A lower bound worked in full for the phosphaethynolate ion (PCO⁻), (4e, 4o)

The model geometry is linear, with these bond lengths in Å: C–O 1.20; C–P 1.62. H is the Coulomb Hamiltonian of 4 electrons in the 4 natural orbitals of a ¹A₁ CASSCF/cc-pVTZ solution, with 13 inner orbitals (9 a₁, 2 b₁, 2 b₂) kept full.

Orbitals (C2v labels; main atomic weights):
1 (b₁), 2 (b₂): mixed π; O 2p 81%, P 3p 10%
3 (b₁), 4 (b₂): π*(C–O, C–P); C 2p 42%, P 3p 16%, non-valence 28%

With E_pq = Σ_σ a†_pσ a_qσ, and leaving out the constant energy of the nuclei and inner orbitals, H = Σ h_pq E_pq + ½ Σ (pq|rs)(E_pq E_rs − δ_qr E_ps). The integrals below, rounded to whole millihartrees (mEh), define this finite model, whose lower bounds say nothing about the continuum. Those not related to them by permutation symmetry are zero.
h₁₁ = −2032, h₂₂ = −2032, h₃₃ = −1177, h₄₄ = −1177, h₁₃ = 534, h₂₄ = −534
(11|11) = 621, (22|22) = 621, (33|33) = 519, (44|44) = 519, (11|22) = 566, (11|33) = 541, (11|44) = 502, (22|33) = 502, (22|44) = 541, (33|44) = 480
(12|12) = 28, (13|13) = 162, (14|14) = 14, (23|23) = 14, (24|24) = 162, (34|34) = 19
(11|13) = −196, (11|24) = 172, (12|14) = 12, (12|23) = −12, (12|34) = −19, (13|22) = −172, (13|24) = −134, (13|33) = −148, (13|44) = −132, (14|23) = −14, (14|34) = −8, (22|24) = 196, (23|34) = 8, (24|33) = 132, (24|44) = 148

Enclose its lowest singlet energy E by a trial state and a certificate short enough to check.

Energy bounds are rounded outwards (lower ones down, upper ones up), and floors on eigenvalues and the certificate's constant are rounded down. Gaps come from the printed energies.

The determinant Φ with occupations |2200⟩ has E₀ = 2h₁₁ + 2h₂₂ + (11|11) + (22|22) + 4(11|22) − 2(12|12) = −4678. These orthogonal functions have its spin:
E₃₁E₄₂Φ, with squared norm 4 and coupling to Φ 4(13|24) − 2(14|23) = −508
E₃₁²Φ/2, with coupling to Φ (13|13) = 162, lies −2h₁₁ + 2h₃₃ − (11|11) + (33|33) − 4(11|22) + 4(22|33) + 2(12|12) − 2(23|23) = 1380 above it
E₄₂²Φ/2, with coupling to Φ (24|24) = 162
E₃₁²E₄₂²Φ/4, with coupling to Φ 0
On Φ and these, H − E₀ has the lower triangle [0; −508, 6714; 162, −498, 1380; 162, −498, 0, 1380; 0, −508, 162, 162, 2890]. The coefficients 1, 0.06, −0.09, −0.09, 0.02 give E ≤ −4678 − 63.2264/1.031 ≤ −4739.32. Full CI, which is numerically exact, gives E ≤ −4740.775, so the correlation energy E₀ − E is 62.775 mEh.

On 4 electrons, H is a sum over pairs of K = (h + h′)/3 + v, where h and h′ act on the pair's two electrons and v is their repulsion. A singlet has on average 3 singlet and 3 triplet pairs. Each costs at least K's lowest eigenvalue for its spin (the D condition). The normalized pair 11 has 2×(−2032)/3 + 621 = −733.7, and 12 has (−2032 − 2032)/3 + 566 ± 28. Here are K's blocks, as rounded lower triangles, each with a floor on its eigenvalues that was proved by exact elimination.
Singlet 11, 13, 22, 24, 33, 44: [−733.7; −25.5, −366.7; 28.0, −17.0, −733.7; 17.0, −33.0, 25.5, −366.7; 162.0, 42.4, 14.0, 11.3, −265.7; 14.0, −11.3, 162.0, −42.4, 19.0, −265.7] ≥ −805.2
Singlet 12, 14, 23, 34: [−760.7; 6.0, −553.7; −6.0, −153.0, −553.7; −148.0, 38.0, −38.0, −285.7] ≥ −804.4
Triplet 12, 14, 23, 34: [−816.7; −18.0, −581.7; −18.0, 115.0, −581.7; −120.0, 54.0, 54.0, −323.7] ≥ −844.6
Triplet 13, 24: [−690.7; −5.0, −690.7] ≥ −695.7
So E ≥ −3×805.2 − 3×844.6 = −4949.4, a gap of 332% of the correlation energy.

Holes give the Q condition. The full shell has the Fock elements F₁₁ = −2032 + 621 + 2×566 − 28 + 2×541 − 162 + 2×502 − 14 = 1603, F₂₂ = −2032 + 621 + 2×566 − 28 + 2×502 − 14 + 2×541 − 162 = 1603, F₃₃ = −1177 + 519 + 2×541 − 162 + 2×502 − 14 + 2×480 − 19 = 2193, F₄₄ = −1177 + 519 + 2×502 − 14 + 2×541 − 162 + 2×480 − 19 = 2193, F₁₃ = −398 and F₂₄ = 398, and the energy tr(h + F) = 1174. Its 4 holes have −F for h and the same repulsion, and form 3 singlet and 3 triplet pairs.
Singlet 11, 13, 22, 24, 33, 44: [−447.7; −89.6, −562.3; 28.0, −17.0, −447.7; 17.0, −33.0, 89.6, −562.3; 162.0, −21.7, 14.0, 11.3, −943.0; 14.0, −11.3, 162.0, 21.7, 19.0, −943.0] ≥ −1003.8
Singlet 12, 14, 23, 34: [−474.7; 51.3, −749.3; −51.3, −153.0, −749.3; −148.0, −7.3, 7.3, −963.0] ≥ −1004.6
Triplet 12, 14, 23, 34: [−530.7; 27.3, −777.3; 27.3, 115.0, −777.3; −120.0, 8.7, 8.7, −1001.0] ≥ −1031.1
Triplet 13, 24: [−886.3; −5.0, −886.3] ≥ −891.4
So E ≥ 1174 − 3×1004.6 − 3×1031.1 = −4933.1, a gap of 306%.

Subtracting squares first does better. Let γ_pq = ⟨E_pq⟩ and Γ_pq,rs = Σ_στ ⟨a†_pσ a†_qτ a_sτ a_rσ⟩ = Γ_qp,sr = Γ_rs,pq in a real state, so that ⟨H⟩ = Σ h_pq γ_pq + ½ Σ (pr|qs) Γ_pq,rs. ‖B‖² is ⟨B†B⟩ summed over any spin components, and P†_pq = a†_p↑a†_q↓ + a†_q↑a†_p↓ (one term if p = q).
s₁ = ‖E₁₃ − 0.86E₂₄ − 0.23E₄₂ + 0.22E₃₁‖² = 0.0484γ₁₁ + 0.0529γ₂₂ + γ₃₃ + 0.7396γ₄₄ + 1.0484Γ₁₃,₃₁ + 0.7925Γ₂₄,₄₂ + 0.44Γ₁₁,₃₃ − 0.8384Γ₁₂,₃₄ − 1.8212Γ₁₄,₃₂ + 0.3956Γ₂₂,₄₄
s₂ = ‖P†₁₁ + 0.83P†₂₂ + 0.13P†₃₃ + 0.13P†₄₄‖² = 1.7227 − γ₁₁ − 0.6889γ₂₂ − 0.0169γ₃₃ − 0.0169γ₄₄ + 0.5Γ₁₁,₁₁ + 0.34445Γ₂₂,₂₂ + 0.00845Γ₃₃,₃₃ + 0.00845Γ₄₄,₄₄ + 0.83Γ₁₁,₂₂ + 0.13Γ₁₁,₃₃ + 0.13Γ₁₁,₄₄ + 0.1079Γ₂₂,₃₃ + 0.1079Γ₂₂,₄₄ + 0.0169Γ₃₃,₄₄
s₃ = ‖E₁₂ − 0.98E₃₄ − 0.25E₂₃‖² = γ₂₂ + 0.0625γ₃₃ + 0.9604γ₄₄ + Γ₁₂,₂₁ + 0.0625Γ₂₃,₃₂ + 0.9604Γ₃₄,₄₃ − 0.5Γ₁₃,₂₂ − 1.96Γ₁₄,₂₃ + 0.49Γ₂₄,₃₃
s₄ = ‖P†₁₁ − 0.28P†₁₃ + 0.1P†₃₃‖² = 1.1668 − 1.0784γ₁₁ − 0.0884γ₃₃ + 0.616γ₁₃ + 0.5Γ₁₁,₁₁ + 0.0784Γ₁₃,₁₃ + 0.0784Γ₁₃,₃₁ + 0.005Γ₃₃,₃₃ − 0.56Γ₁₁,₁₃ + 0.1Γ₁₁,₃₃ − 0.056Γ₁₃,₃₃
s₅ = ‖P†₁₂ − 0.29P†₂₃ + 0.24P†₁₄ − 0.1P†₃₄‖² = 2.3034 − 1.0576γ₁₁ − 1.0841γ₂₂ − 0.0941γ₃₃ − 0.0676γ₄₄ + 0.628γ₁₃ − 0.538γ₂₄ + Γ₁₂,₁₂ + Γ₁₂,₂₁ + 0.0576Γ₁₄,₁₄ + 0.0576Γ₁₄,₄₁ + 0.0841Γ₂₃,₂₃ + 0.0841Γ₂₃,₃₂ + 0.01Γ₃₄,₃₄ + 0.01Γ₃₄,₄₃ + 0.48Γ₁₂,₁₄ − 0.58Γ₁₂,₂₃ − 0.58Γ₁₂,₃₂ − 0.2Γ₁₂,₃₄ + 0.48Γ₁₂,₄₁ − 0.2Γ₁₂,₄₃ − 0.1392Γ₁₄,₂₃ − 0.1392Γ₁₄,₃₂ − 0.048Γ₁₄,₃₄ − 0.048Γ₁₄,₄₃ + 0.058Γ₂₃,₃₄ + 0.058Γ₂₃,₄₃
s₆ = ‖P†₂₂ + 0.34P†₂₄ + 0.11P†₄₄‖² = 1.2433 − 1.1156γ₂₂ − 0.1277γ₄₄ − 0.7548γ₂₄ + 0.5Γ₂₂,₂₂ + 0.1156Γ₂₄,₂₄ + 0.1156Γ₂₄,₄₂ + 0.00605Γ₄₄,₄₄ + 0.68Γ₂₂,₂₄ + 0.11Γ₂₂,₄₄ + 0.0748Γ₂₄,₄₄
s₇ = ‖E₂₃ − 0.33E₃₄ − 0.07E₁₂‖² = 0.0049γ₂₂ + γ₃₃ + 0.1089γ₄₄ + 0.0049Γ₁₂,₂₁ + Γ₂₃,₃₂ + 0.1089Γ₃₄,₄₃ − 0.14Γ₁₃,₂₂ + 0.0462Γ₁₄,₂₃ − 0.66Γ₂₄,₃₃
s₈ = ‖E₂₄ + 0.87E₁₃ − 0.04E₃₁ + 0.01E₄₂‖² = 0.0016γ₁₁ + 0.0001γ₂₂ + 0.7569γ₃₃ + γ₄₄ + 0.7585Γ₁₃,₃₁ + 1.0001Γ₂₄,₄₂ − 0.0696Γ₁₁,₃₃ − 0.0626Γ₁₂,₃₄ + 1.7392Γ₁₄,₃₂ + 0.02Γ₂₂,₄₄

In ⟨H⟩ − 266s₁ − 30s₂ − 15.3s₃ − 115.9s₄ − 46s₅ − 96.6s₆ − 82s₇ − 25s₈, these coefficients change:
constant: −1.7227×30 − 1.1668×115.9 − 2.3034×46 − 1.2433×96.6 ≥ −412.98
γ₁₁: −2032 − 0.0484×266 + 30 + 1.0784×115.9 + 1.0576×46 − 0.0016×25 ≈ −1841.28
γ₂₂: −2032 − 0.0529×266 + 0.6889×30 − 15.3 + 1.0841×46 + 1.1156×96.6 − 0.0049×82 − 0.0001×25 ≈ −1883.47
γ₃₃: −1177 − 266 + 0.0169×30 − 0.0625×15.3 + 0.0884×115.9 + 0.0941×46 − 82 − 0.7569×25 ≈ −1529.8
γ₄₄: −1177 − 0.7396×266 + 0.0169×30 − 0.9604×15.3 + 0.0676×46 + 0.1277×96.6 − 0.1089×82 − 25 ≈ −1406.41
γ₁₃: 1068 − 0.616×115.9 − 0.628×46 ≈ 967.72
γ₂₄: −1068 + 0.538×46 + 0.7548×96.6 ≈ −970.34
Γ₁₁,₁₁: 310.5 − 0.5×30 − 0.5×115.9 = 237.55
Γ₁₂,₁₂: 566 − 46 = 520
Γ₁₂,₂₁: 28 − 15.3 − 46 − 0.0049×82 ≈ −33.7
Γ₁₃,₁₃: 541 − 0.0784×115.9 ≈ 531.91
Γ₁₃,₃₁: 162 − 1.0484×266 − 0.0784×115.9 − 0.7585×25 ≈ −144.92
Γ₁₄,₁₄: 502 − 0.0576×46 ≈ 499.35
Γ₁₄,₄₁: 14 − 0.0576×46 ≈ 11.35
Γ₂₂,₂₂: 310.5 − 0.34445×30 − 0.5×96.6 ≈ 251.87
Γ₂₃,₂₃: 502 − 0.0841×46 ≈ 498.13
Γ₂₃,₃₂: 14 − 0.0625×15.3 − 0.0841×46 − 82 ≈ −72.82
Γ₂₄,₂₄: 541 − 0.1156×96.6 ≈ 529.83
Γ₂₄,₄₂: 162 − 0.7925×266 − 0.1156×96.6 − 1.0001×25 ≈ −84.97
Γ₃₃,₃₃: 259.5 − 0.00845×30 − 0.005×115.9 ≈ 258.67
Γ₃₄,₃₄: 480 − 0.01×46 = 479.54
Γ₃₄,₄₃: 19 − 0.9604×15.3 − 0.01×46 − 0.1089×82 ≈ −5.08
Γ₄₄,₄₄: 259.5 − 0.00845×30 − 0.00605×96.6 ≈ 258.66
Γ₁₁,₁₃: −392 + 0.56×115.9 ≈ −327.1
Γ₁₁,₂₂: 28 − 0.83×30 = 3.1
Γ₁₁,₃₃: 162 − 0.44×266 − 0.13×30 − 0.1×115.9 + 0.0696×25 = 31.21
Γ₁₁,₄₄: 14 − 0.13×30 = 10.1
Γ₁₂,₁₄: 344 − 0.48×46 = 321.92
Γ₁₂,₂₃: −24 + 0.58×46 = 2.68
Γ₁₂,₃₂: −344 + 0.58×46 = −317.32
Γ₁₂,₃₄: −268 + 0.8384×266 + 0.2×46 + 0.0626×25 ≈ −34.22
Γ₁₂,₄₁: 24 − 0.48×46 = 1.92
Γ₁₂,₄₃: −28 + 0.2×46 = −18.8
Γ₁₃,₂₂: −24 + 0.5×15.3 + 0.14×82 = −4.87
Γ₁₃,₃₃: −296 + 0.056×115.9 ≈ −289.51
Γ₁₄,₂₃: −38 + 1.96×15.3 + 0.1392×46 − 0.0462×82 ≈ −5.4
Γ₁₄,₃₂: −268 + 1.8212×266 + 0.1392×46 − 1.7392×25 ≈ 179.36
Γ₁₄,₃₄: −264 + 0.048×46 ≈ −261.79
Γ₁₄,₄₃: −16 + 0.048×46 ≈ −13.79
Γ₂₂,₂₄: 392 − 0.68×96.6 ≈ 326.31
Γ₂₂,₃₃: 14 − 0.1079×30 ≈ 10.76
Γ₂₂,₄₄: 162 − 0.3956×266 − 0.1079×30 − 0.11×96.6 − 0.02×25 ≈ 42.41
Γ₂₃,₃₄: 16 − 0.058×46 ≈ 13.33
Γ₂₃,₄₃: 264 − 0.058×46 ≈ 261.33
Γ₂₄,₃₃: 16 − 0.49×15.3 + 0.66×82 ≈ 62.62
Γ₂₄,₄₄: 296 − 0.0748×96.6 ≈ 288.77
Γ₃₃,₄₄: 19 − 0.0169×30 ≈ 18.49
Sharing each, unrounded, among its equal moments gives new integrals, and a new K.
Singlet 11, 13, 22, 24, 33, 44: [−752.42; −3.20, −736.70; 3.10, −3.44, −751.92; 16.97, −33.00, 2.03, −651.77; 31.21, 23.38, 10.76, 44.28, −502.53; 10.10, −11.31, 42.41, −24.52, 18.49, −420.28] ≥ −758.20
Singlet 12, 14, 23, 34: [−755.29; 0.20, −571.86; 3.97, 86.98, −712.45; −26.51, 23.49, −24.39, −504.28] ≥ −758.21
Triplet 12, 14, 23, 34: [−687.88; −1.72, −594.56; −1.29, −92.38, −566.80; −7.71, 37.29, 37.72, −494.11] ≥ −688.50
Triplet 13, 24: [−446.86; −5.00, −481.82] ≥ −482.53
So E ≥ −412.98 − 3×758.21 − 3×688.50 = −4753.11, a gap of 20%, and with the short trial state −4753.11 ≤ E ≤ −4739.32.

What each square buys, with the weights optimized afresh each time:
square | E ≥ with those up to it | E ≥ with all but it
s₁ | −4834.5 | −4909.5
s₂ | −4802.9 | −4799.8
s₃ | −4799.4 | −4757.8
s₄ | −4796.8 | −4787.3
s₅ | −4780.7 | −4795.9
s₆ | −4756.2 | −4780.7
s₇ | −4752.7 | −4755.2
s₈ | −4751.6 | −4752.7

A semidefinite program over all squares of aa, a†a† and a†a (DQG) certifies −4742.024 (a gap of 2.0%, in 0.04 s). Adding T1 and T2′, the sums of two squares of cubic operators whose three-electron terms cancel, gives −4741.106 (a gap of 0.53%, in 0.1 s).